C₂¹⁰⁺ at a bond length of 0.5: a two-sided bound from Temple's inequality, with a James–Coolidge function

Electrons 1 and 2 move around two fixed nuclei on the z axis: A, of charge 6, at z = −0.25, and B, of charge 6, at z = 0.25. Electron 1's distances from them are a₁ and b₁, electron 2's are a₂ and b₂, u is the distance between the electrons, and ∇ acts on the coordinates of both. E is the ground-state energy. In atomic units, without the constant Coulomb energy between A and B,
  H = −∇²/2 + V, with V = −6/a₁ − 6/a₂ − 6/b₁ − 6/b₂ + 1/u.
The task is to bound E from both sides, without a basis set. Proved bounds are rounded outwards at each step, starting from unrounded values, and the window comes from the printed bounds.

Use the prolate spheroidal coordinates λ₁ = (a₁ + b₁)/0.5 and μ₁ = (a₁ − b₁)/0.5, let p₁ = λ₁² − μ₁², and likewise for electron 2, so that V = 1/u − 48λ₁/p₁ − 48λ₂/p₂. The ground state is unique and positive, so it is a function of λ₁, μ₁, λ₂, μ₂ and u that is symmetric in 1 and 2, and even when μ₁ and μ₂ both change sign. With Δ = ∇²,
  |∇λ₁|² = 16(λ₁² − 1)/p₁, |∇μ₁|² = 16(1 − μ₁²)/p₁, |∇u|² = 2, Δλ₁ = 32λ₁/p₁, Δμ₁ = −32μ₁/p₁, Δu = 4/u,
  ∇λ₁·∇u = (λ₁(p₁ − λ₂² − μ₂² + 16u²) + 2λ₂μ₁μ₂)/(2up₁),
  ∇μ₁·∇u = −(μ₁(−p₁ − λ₂² − μ₂² + 16u²) + 2λ₁λ₂μ₂)/(2up₁),
and likewise with 1 and 2 exchanged. The other products of gradients are 0.

Let E₁ be the next level among states of this form. On these states (H − E)(H − E₁) ≥ 0, as no level lies between. For a trial state with mean ⟨H⟩ < E₁ and variance σ² = ⟨H²⟩ − ⟨H⟩², that gives
  ⟨H⟩ − σ²/(E₁ − ⟨H⟩) ≤ E ≤ ⟨H⟩ (Temple's inequality).
E₁ may be replaced by a proved lower bound that is still above ⟨H⟩, but not by a variational estimate, which is too high. So first bound E₁ from below.

Leaving out the repulsion can only lower each level, and leaves sums of two orbital energies. The two orbitals have opposite angular momenta about the axis, and a larger angular momentum costs more. The lowest such state of this form is 1σg², and every other is at least as high as 1σg2σg, 1σu² or 1πu².

To bound the orbital energies from below, let T = (k² − ∇²)/2 for one electron, and let −U be its attraction to the nuclei. By the Birman–Schwinger principle, it has as many levels below −k²/2 as kT⁻¹U has eigenvalues above k. For one nucleus of charge Z, that operator's eigenvalues are Z/n, and its eigenfunctions are the Sturmians of shell n, which are hydrogen-like orbitals that all have the exponent k. Keep the shells n ≤ N on each nucleus, and raise its other eigenvalues to Z/(N + 1). The result is the constant 12/(N + 1) plus an operator of finite rank, whose eigenvalues come from the Sturmians' overlaps, such as (1 + kR) exp(−kR) for two 1s Sturmians a distance R apart. Solving for k, separately for each parity in x, y and z, gives these lower bounds:
  orbital | N = 1 | N = 2 | N = 3
  1σg | −42.06 | −35.44 | −33.84
  2σg | −18.01 | −13.82 | −12.24
  1σu | −38.74 | −29.87 | −27.19
  1πu | −18.01 | −14.64 | −14.09
Those for N = 3 were verified in interval arithmetic. They give −46.08 for 1σg2σg, −54.38 for 1σu² and −28.18 for 1πu², which proves E₁ ≥ −54.38.

Now take ψ = P exp(−S), with P a polynomial and S = α(λ₁ + λ₂). Then
  Hψ = (WP + ∇S·∇P − ΔP/2) exp(−S), with W = V + ΔS/2 − |∇S|²/2.
If every term of P has a factor 1 + u/2 or u², the pole 1/u cancels. The variance is the mean square of Hψ/ψ − ⟨H⟩, the deviation of the local energy. The tables of regions show where that is large, but do not steer the search. Each round screens the unused terms in a fixed list of 42, with rough integrals and exponents. It shortlists the three that look best and, at random, up to three that look poorer, optimizes these more accurately, and keeps whichever gives the least σ². From round 4 on, it also keeps the runner-up, not counting near-ties, if that cuts σ² by a further 12% or so. For each state that is kept, P is optimized again after S is rounded. These rounds are only computed, and the last state is then treated rigorously.

Start with S = 1.9(λ₁ + λ₂) and P = 1 + u/2.
Then ⟨H⟩ ≈ −59.4 and σ² ≈ 210. Temple's correction is about 210/5.0 ≈ 42.

Round 1. Of five regions, which may overlap, these have the largest shares of the variance:
  region | probability | share of σ² | mean deviation there
  an electron within 0.05 of a nucleus | 2% | 51% | −50
  an electron over 0.3 from both nuclei | 49% | 30% | 1
  μ₁μ₂ < −0.4 | 8% | 26% | −17
With the parameters that minimize σ² for each shortlisted term:
  term | its coefficient | ⟨H⟩ | σ²
  (1 + u/2)(λ₁²μ₁μ₂ + λ₂²μ₁μ₂) | no gain (meaning under about 1%)
  (1 + u/2)(λ₁λ₂μ₁² + λ₁λ₂μ₂²) | 0.85 | −62.03 | 46.6
  (1 + u/2)(μ₁² + μ₂²) | 1.2 | −62.34 | 20.6
  (1 + u/2)(λ₁μ₂² + λ₂μ₁²) | 0.71 | −62.19 | 32.8
Keep (1 + u/2)(μ₁² + μ₂²). Rounded, S = 1.9(λ₁ + λ₂) and P = (1 + u/2)(1 + 1.2(μ₁² + μ₂²)).
Then ⟨H⟩ ≈ −62.33 and σ² ≈ 21. Temple's correction is about 21/8.0 ≈ 2.6.

Round 2. Of five regions, which may overlap, these have the largest shares of the variance:
  region | probability | share of σ² | mean deviation there
  an electron within 0.05 of a nucleus | 4% | 40% | −5
  μ₁μ₂ > 0.4 | 13% | 28% | −2
  μ₁μ₂ < −0.4 | 17% | 34% | −3
With the parameters that minimize σ² for each shortlisted term:
  term | its coefficient | ⟨H⟩ | σ²
  μ₁²μ₂²(1 + u/2) | 1.0 | −62.45 | 8.59
  (1 + u/2)(μ₁⁴μ₂² + μ₁²μ₂⁴) | 0.52 | −62.47 | 4.12
  (1 + u/2)(λ₁²μ₁² + λ₂²μ₂²) | −0.097 | −62.32 | 18.6
  (1 + u/2)(λ₁μ₁²μ₂² + λ₂μ₁²μ₂²) | 0.38 | −62.44 | 10.1
  (1 + u/2)(μ₁³μ₂ + μ₁μ₂³) | −0.092 | −62.35 | 20.2
Keep (1 + u/2)(μ₁⁴μ₂² + μ₁²μ₂⁴). Rounded, S = 1.84(λ₁ + λ₂) and P = (1 + u/2)(1 + 1.1(μ₁² + μ₂²) + 0.5(μ₁⁴μ₂² + μ₁²μ₂⁴)).
Then ⟨H⟩ ≈ −62.47 and σ² ≈ 4.2. Temple's correction is about 4.2/8.1 ≈ 0.52.

Round 3. Of five regions, which may overlap, these have the largest shares of the variance:
  region | probability | share of σ² | mean deviation there
  u < 0.2 | 10% | 20% | −0.8
  an electron within 0.05 of a nucleus | 4% | 19% | −1.0
  an electron over 0.3 from both nuclei | 43% | 45% | 0.2
With the parameters that minimize σ² for each shortlisted term:
  term | its coefficient | ⟨H⟩ | σ²
  (1 + u/2)(λ₁²μ₂² + λ₂²μ₁²) | no gain
  u²(λ₁μ₁² + λ₂μ₂²) | −0.12 | −62.48 | 3.98
  (1 + u/2)(λ₁μ₂⁴ + λ₂μ₁⁴) | 0.068 | −62.48 | 2.85
  (1 + u/2)(λ₁μ₁⁴ + λ₂μ₂⁴) | 0.098 | −62.48 | 2.89
  (1 + u/2)(μ₁⁴ + μ₂⁴) | 0.12 | −62.47 | 2.61
Keep (1 + u/2)(μ₁⁴ + μ₂⁴). Rounded, S = 1.84(λ₁ + λ₂) and P = (1 + u/2)(1 + 0.9(μ₁² + μ₂²) + 0.4(μ₁⁴μ₂² + μ₁²μ₂⁴) + 0.12(μ₁⁴ + μ₂⁴)).
Then ⟨H⟩ ≈ −62.47 and σ² ≈ 2.7. Temple's correction is about 2.7/8.1 ≈ 0.33.

Round 4. Of five regions, which may overlap, these have the largest shares of the variance:
  region | probability | share of σ² | mean deviation there
  u < 0.2 | 10% | 15% | −1.0
  an electron over 0.3 from both nuclei | 43% | 37% | 0.4
  μ₁μ₂ < −0.4 | 18% | 23% | −1.3
With the parameters that minimize σ² for each shortlisted term:
  term | its coefficient | ⟨H⟩ | σ²
  (1 + u/2)(λ₁μ₁μ₂ + λ₂μ₁μ₂) | −0.045 | −62.48 | 2.43
  (1 + u/2)(λ₁μ₁²μ₂² + λ₂μ₁²μ₂²) | 0.16 | −62.48 | 1.84
  μ₁²μ₂²(1 + u/2) | 0.55 | −62.48 | 1.71
  u² | −0.32 | −62.48 | 2.17
Keep μ₁²μ₂²(1 + u/2). Rounded, S = 1.84(λ₁ + λ₂) and P = (1 + u/2)(1 + 0.8(μ₁² + μ₂²) + 0.2(μ₁⁴μ₂² + μ₁²μ₂⁴) + 0.17(μ₁⁴ + μ₂⁴) + 0.6μ₁²μ₂²).
Then ⟨H⟩ ≈ −62.48 and σ² ≈ 1.7. Temple's correction is about 1.7/8.1 ≈ 0.21.

Round 5. Of five regions, which may overlap, these have the largest shares of the variance:
  region | probability | share of σ² | mean deviation there
  u < 0.2 | 10% | 19% | −0.4
  an electron over 0.3 from both nuclei | 43% | 43% | 0.3
  μ₁μ₂ > 0.4 | 14% | 27% | 0.5
With the parameters that minimize σ² for each shortlisted term:
  term | its coefficient | ⟨H⟩ | σ²
  λ₁λ₂(1 + u/2) | no gain
  u²(λ₁μ₁² + λ₂μ₂²) | −0.19 | −62.48 | 1.34
  u²(μ₁² + μ₂²) | −0.42 | −62.48 | 1.26
  (1 + u/2)(μ₁³μ₂ + μ₁μ₂³) | no gain
  μ₁³μ₂³(1 + u/2) | no gain
One more, within 2% of the best, is left out of the table.
Keep u²(μ₁² + μ₂²). Rounded, S = 1.81(λ₁ + λ₂) and P = (1 + u/2)(1 + 0.85(μ₁² + μ₂²) + 0.2(μ₁⁴μ₂² + μ₁²μ₂⁴) + 0.2(μ₁⁴ + μ₂⁴) + 0.6μ₁²μ₂²) − 0.4u²(μ₁² + μ₂²).
Then ⟨H⟩ ≈ −62.48 and σ² ≈ 1.3. Temple's correction is about 1.3/8.1 ≈ 0.16.

Round 6. With the parameters that minimize σ² for each shortlisted term:
  term | its coefficient | ⟨H⟩ | σ²
  μ₁²μ₂²u² | no gain
  u²(λ₁μ₂² + λ₂μ₁²) | 0.057 | −62.480 | 1.25
  u²(λ₁ + λ₂) | −0.059 | −62.485 | 0.986
  (1 + u/2)(λ₁²μ₁μ₂ + λ₂²μ₁μ₂) | −0.014 | −62.490 | 1.19
  u² | −0.27 | −62.482 | 0.929
One more, within 2% of the best, is left out of the table.
Keep u². Rounded, S = 1.8(λ₁ + λ₂) and P = (1 + u/2)(1 + 0.84(μ₁² + μ₂²) + 0.2(μ₁⁴μ₂² + μ₁²μ₂⁴) + 0.19(μ₁⁴ + μ₂⁴) + 0.6μ₁²μ₂²) − 0.4u²(μ₁² + μ₂²) − 0.26u².
Then ⟨H⟩ ≈ −62.481 and σ² ≈ 0.95. Temple's correction is about 0.95/8.1 ≈ 0.12.

Round 7. Of five regions, which may overlap, these have the largest shares of the variance:
  region | probability | share of σ² | mean deviation there
  an electron over 0.3 from both nuclei | 43% | 29% | 0.1
  μ₁μ₂ > 0.4 | 15% | 38% | 1.1
  μ₁μ₂ < −0.4 | 18% | 21% | −0.9
With the parameters that minimize σ² for each shortlisted term:
  term | its coefficient | ⟨H⟩ | σ²
  u²(λ₁μ₂² + λ₂μ₁²) | no gain
  μ₁μ₂(1 + u/2) | −0.21 | −62.510 | 0.418
  (1 + u/2)(λ₁μ₁μ₂ + λ₂μ₁μ₂) | −0.068 | −62.509 | 0.497
  λ₁λ₂μ₁μ₂(1 + u/2) | −0.052 | −62.499 | 0.704
Keep μ₁μ₂(1 + u/2). Rounded, S = 1.8(λ₁ + λ₂) and P = (1 + u/2)(1 + 0.83(μ₁² + μ₂²) + 0.2(μ₁⁴μ₂² + μ₁²μ₂⁴) + 0.19(μ₁⁴ + μ₂⁴) + 0.55μ₁²μ₂² − 0.2μ₁μ₂) − 0.3u²(μ₁² + μ₂²) − 0.33u².
Then ⟨H⟩ ≈ −62.510 and σ² ≈ 0.43. Temple's correction is about 0.43/8.1 ≈ 0.053.

Round 8. With the parameters that minimize σ² for each shortlisted term:
  term | its coefficient | ⟨H⟩ | σ²
  (1 + u/2)(λ₁²μ₂² + λ₂²μ₁²) | −0.0046 | −62.511 | 0.410
  u⁴ | 0.12 | −62.510 | 0.384
  (1 + u/2)(λ₁²λ₂ + λ₁λ₂²) | no gain
  μ₁μ₂u² | −0.16 | −62.511 | 0.397
  (1 + u/2)(λ₁μ₁³μ₂ + λ₂μ₁μ₂³) | −0.040 | −62.512 | 0.362
One more, within 2% of the best, is left out of the table.
Keep (1 + u/2)(λ₁μ₁³μ₂ + λ₂μ₁μ₂³). Rounded, S = 1.79(λ₁ + λ₂) and P = (1 + u/2)(1 + 0.85(μ₁² + μ₂²) + 0.2(μ₁⁴μ₂² + μ₁²μ₂⁴) + 0.19(μ₁⁴ + μ₂⁴) + 0.56μ₁²μ₂² − 0.2μ₁μ₂ − 0.04(λ₁μ₁³μ₂ + λ₂μ₁μ₂³)) − 0.4u²(μ₁² + μ₂²) − 0.33u².
Then ⟨H⟩ ≈ −62.511 and σ² ≈ 0.38. Temple's correction is about 0.38/8.1 ≈ 0.047.

Round 9. Of five regions, which may overlap, these have the largest shares of the variance:
  region | probability | share of σ² | mean deviation there
  u < 0.2 | 10% | 27% | −0.6
  an electron over 0.3 from both nuclei | 43% | 47% | 0.2
  μ₁μ₂ > 0.4 | 13% | 28% | 0.1
With the parameters that minimize σ² for each shortlisted term:
  term | its coefficient | ⟨H⟩ | σ²
  u⁴ | 0.11 | −62.512 | 0.331
  u²(λ₁μ₁² + λ₂μ₂²) | 0.047 | −62.511 | 0.352
  μ₁³μ₂³(1 + u/2) | 0.035 | −62.512 | 0.350
  u³ | 0.22 | −62.512 | 0.315
  u³(λ₁ + λ₂) | 0.026 | −62.511 | 0.335
Keep u³. Rounded, S = 1.79(λ₁ + λ₂) and P = (1 + u/2)(1 + 0.85(μ₁² + μ₂²) + 0.2(μ₁⁴μ₂² + μ₁²μ₂⁴) + 0.19(μ₁⁴ + μ₂⁴) + 0.55μ₁²μ₂² − 0.2μ₁μ₂ − 0.04(λ₁μ₁³μ₂ + λ₂μ₁μ₂³)) − 0.5u²(μ₁² + μ₂²) − 0.5u² + 0.2u³.
Then ⟨H⟩ ≈ −62.512 and σ² ≈ 0.33. Temple's correction is about 0.33/8.1 ≈ 0.041.

Round 10. With the parameters that minimize σ² for each shortlisted term:
  term | its coefficient | ⟨H⟩ | σ²
  (1 + u/2)(λ₁²μ₁² + λ₂²μ₂²) | −0.0068 | −62.512 | 0.306
  u²(λ₁² + λ₂²) | −0.017 | −62.513 | 0.291
  (1 + u/2)(λ₁³ + λ₂³) | −0.0028 | −62.513 | 0.270
  (1 + u/2)(μ₁³μ₂ + μ₁μ₂³) | 0.018 | −62.512 | 0.311
  u²(λ₁ + λ₂) | −0.049 | −62.512 | 0.307
  (1 + u/2)(λ₁² + λ₂²) | −0.0087 | −62.513 | 0.284
Keep (1 + u/2)(λ₁³ + λ₂³). Rounded, S = 1.78(λ₁ + λ₂) and P = (1 + u/2)(1 + 0.84(μ₁² + μ₂²) + 0.2(μ₁⁴μ₂² + μ₁²μ₂⁴) + 0.19(μ₁⁴ + μ₂⁴) + 0.54μ₁²μ₂² − 0.2μ₁μ₂ − 0.04(λ₁μ₁³μ₂ + λ₂μ₁μ₂³) − 0.003(λ₁³ + λ₂³)) − 0.5u²(μ₁² + μ₂²) − 0.5u² + 0.3u³.
Then ⟨H⟩ ≈ −62.513 and σ² ≈ 0.28. Temple's correction is about 0.28/8.1 ≈ 0.035.

Round 11. Of five regions, which may overlap, these have the largest shares of the variance:
  region | probability | share of σ² | mean deviation there
  an electron over 0.3 from both nuclei | 42% | 49% | 0.1
  μ₁μ₂ > 0.4 | 13% | 32% | 0.2
  μ₁μ₂ < −0.4 | 20% | 25% | within ±0.05
With the parameters that minimize σ² for each shortlisted term:
  term | its coefficient | ⟨H⟩ | σ²
  u²(μ₁³μ₂ + μ₁μ₂³) | 0.080 | −62.513 | 0.264
  μ₁μ₂u³ | 0.21 | −62.514 | 0.247
Two more, within 2% of the best, are left out of the table.
Keep μ₁μ₂u³. Rounded, S = 1.78(λ₁ + λ₂) and P = (1 + u/2)(1 + 0.83(μ₁² + μ₂²) + 0.2(μ₁⁴μ₂² + μ₁²μ₂⁴) + 0.19(μ₁⁴ + μ₂⁴) + 0.55μ₁²μ₂² − 0.2μ₁μ₂ − 0.05(λ₁μ₁³μ₂ + λ₂μ₁μ₂³) − 0.0034(λ₁³ + λ₂³)) − 0.5u²(μ₁² + μ₂²) − 0.54u² + 0.4u³ + 0.2μ₁μ₂u³.
Then ⟨H⟩ ≈ −62.514 and σ² ≈ 0.25. Temple's correction is about 0.25/8.1 ≈ 0.031.
One more round still finds a gain, but only 11 rounds were planned, so stop here.

For the last state kept, Neumann's expansion of 1/u reduces the integrals to one dimension, where they were enclosed in interval arithmetic. One term of (Hψ)² has a factor 1/u², which that expansion can't treat. It is the square of a vector's component along the line between the electrons, and where they are close it was bounded by the whole vector's square, which adds a little to the variance. The result is ⟨H⟩ ≈ −62.51354 and σ² ≤ 0.252. Temple's correction is at most 0.252/8.13 ≤ 0.0310, which proves −62.5446 ≤ E ≤ −62.5135, a window of 0.031.